The form factor and kinetic energy of an electron screened by a frozen 1s cloud, for l = 1

One particle moves in the 3D continuum with H = −½∇² + V, where V = −3/r + (−1/r − 7/2) exp(−7r). Its lowest state with angular momentum l = 1 is ψ, with energy E₀. Enclose the form factor F = ⟨sin(qr)/(qr)⟩ at q = 1 and the kinetic energy ⟨T⟩, using trial functions that are r exp(−κr) times a polynomial of n terms. Bounds are rounded outwards. Widths are taken from the printed bounds; other table entries, intermediate steps and diagnostics use unrounded values.

The bound τ is rounded up, except where it multiplies another number. The table's energies E and the margin after “within” are rounded up too.

The cloud's potential is positive, so V ≥ −4/r, and the second l = 1 level is at least that Coulomb problem's, β = −8/9.

Take the radial trial function φ = (1 + r/50)g, with g = r exp(−8r/5). Averages over the density g²r² are [rᵏ exp(−μr)] = (131072/9375)(k + 4)!/(16/5 + μ)^(k + 5). Hφ = hg, with h = 4/(25r) − 311/250 − 16r/625 + (−1/r − 88/25 − 7r/100) exp(−7r). The squared norm is 1 + 1/16 + 3/2560 = 2723/2560, while [(1 + r/50)h] ≈ 16/125 − 1551/1250 − 631/8000 − 3/2000 − 0.007749777 − 0.01075851 − 0.0002091635 − 1.226868×10⁻⁶ ≈ −1.21189 and [h²] ≈ 1.38859. So E ≈ −1.1393, which before rounding leaves the variance σ² ≈ 0.0073500. By Temple and Eckart, φ's angle to ψ has tan θ ≤ τ = σ/(β − E) = 0.085732/0.25046 ≈ 0.3423.

Expanding ⟨ψ|A|φ⟩ about either state shows that their means differ by at most τ(Δ + Δ_ψ), where Δ and Δ_ψ are the standard deviations of A in φ and ψ. For A = sin(r)/(r), φ has ⟨A⟩ ≈ 0.6146 and ⟨A²⟩ ≈ 0.44686, so Δ = 0.2630. The gap limits ψ's spread: Aψ's excited part has the energy ½⟨A′²⟩, so Δ_ψ² ≤ ⟨A′²⟩/(2(β − E)) ≤ 0.7065², as |A′| ≤ 1/2. So ⟨A⟩ ≤ 0.6146 + 0.3423×(0.2630 + 0.7065) ≈ 0.9465, and likewise ⟨A⟩ ≥ 0.282.

Take A = T. For l = 1, the kinetic energy T obeys T/2 − 4/r ≥ −4, so T ≤ 2(H + 4). The error δ = φ − ψ cos θ has ‖δ‖² ≤ τ²/(1 + τ²) = 0.105 and, by Temple, ⟨δ|H − E₀|δ⟩ = E − E₀ ≤ σ²/(β − E) = 0.029347. So ⟨δ|T|δ⟩ ≤ 2(0.0293 + 0.105×2.861) ≈ 0.66. In φ, ⟨A⟩ = 425184/340375 ≈ 1.249, and since √⟨A⟩ is a norm, cos θ √⟨A⟩ in ψ is within 0.812 of 1.118. That gives [0.09, 4.16].

Each row takes the round κ with the least τ, in a range set by a numerical estimate of ⟨r⟩, with round coefficients up to n = 2 and Ritz vectors beyond, all evaluated in exact rationals. The times leave out the search:
n | κ | ms | E | σ | τ | F in φ | in ψ | ⟨T⟩ in φ | in ψ
1 | 8/5 | 0.5 | −1.13838 | 0.0873 | 0.350 | 0.6216 | [0.282, 0.961] | 1.280 | [0.09, 4.31]
2 | 8/5 | 1 | −1.13934 | 0.0857 | 0.343 | 0.6146 | [0.282, 0.947] | 1.249 | [0.09, 4.16]
3 | 2 | 2 | −1.14041 | 0.0314 | 0.125 | 0.5977 | [0.476, 0.720] | 1.190 | [0.61, 1.99]
4 | no smaller τ found | – | – | – | – | – | – | – | –
6 | 9/4 | 5 | −1.14065 | 0.0125 | 0.0499 | 0.5947 | [0.545, 0.644] | 1.183 | [0.92, 1.48]
8 | 7/3 | 9 | −1.14066 | 0.00157 | 0.00626 | 0.5946 | [0.588, 0.601] | 1.183 | [1.149, 1.218]
12 | 3 | 18 | −1.14066 | 0.000325 | 0.00130 | 0.5946 | [0.5933, 0.5960] | 1.183 | [1.176, 1.191]

The last intervals are 0.45% and 1.3% of their middles wide. Finite differences (uncertified) give F = 0.5946 and ⟨T⟩ = 1.183, and the rest of the spectrum from −0.505, so β keeps 40% of the gap. The worked φ's true tan θ is 0.038, against 0.35. For F, the true Δ_ψ is 0.274, against the last row's bound of 0.705.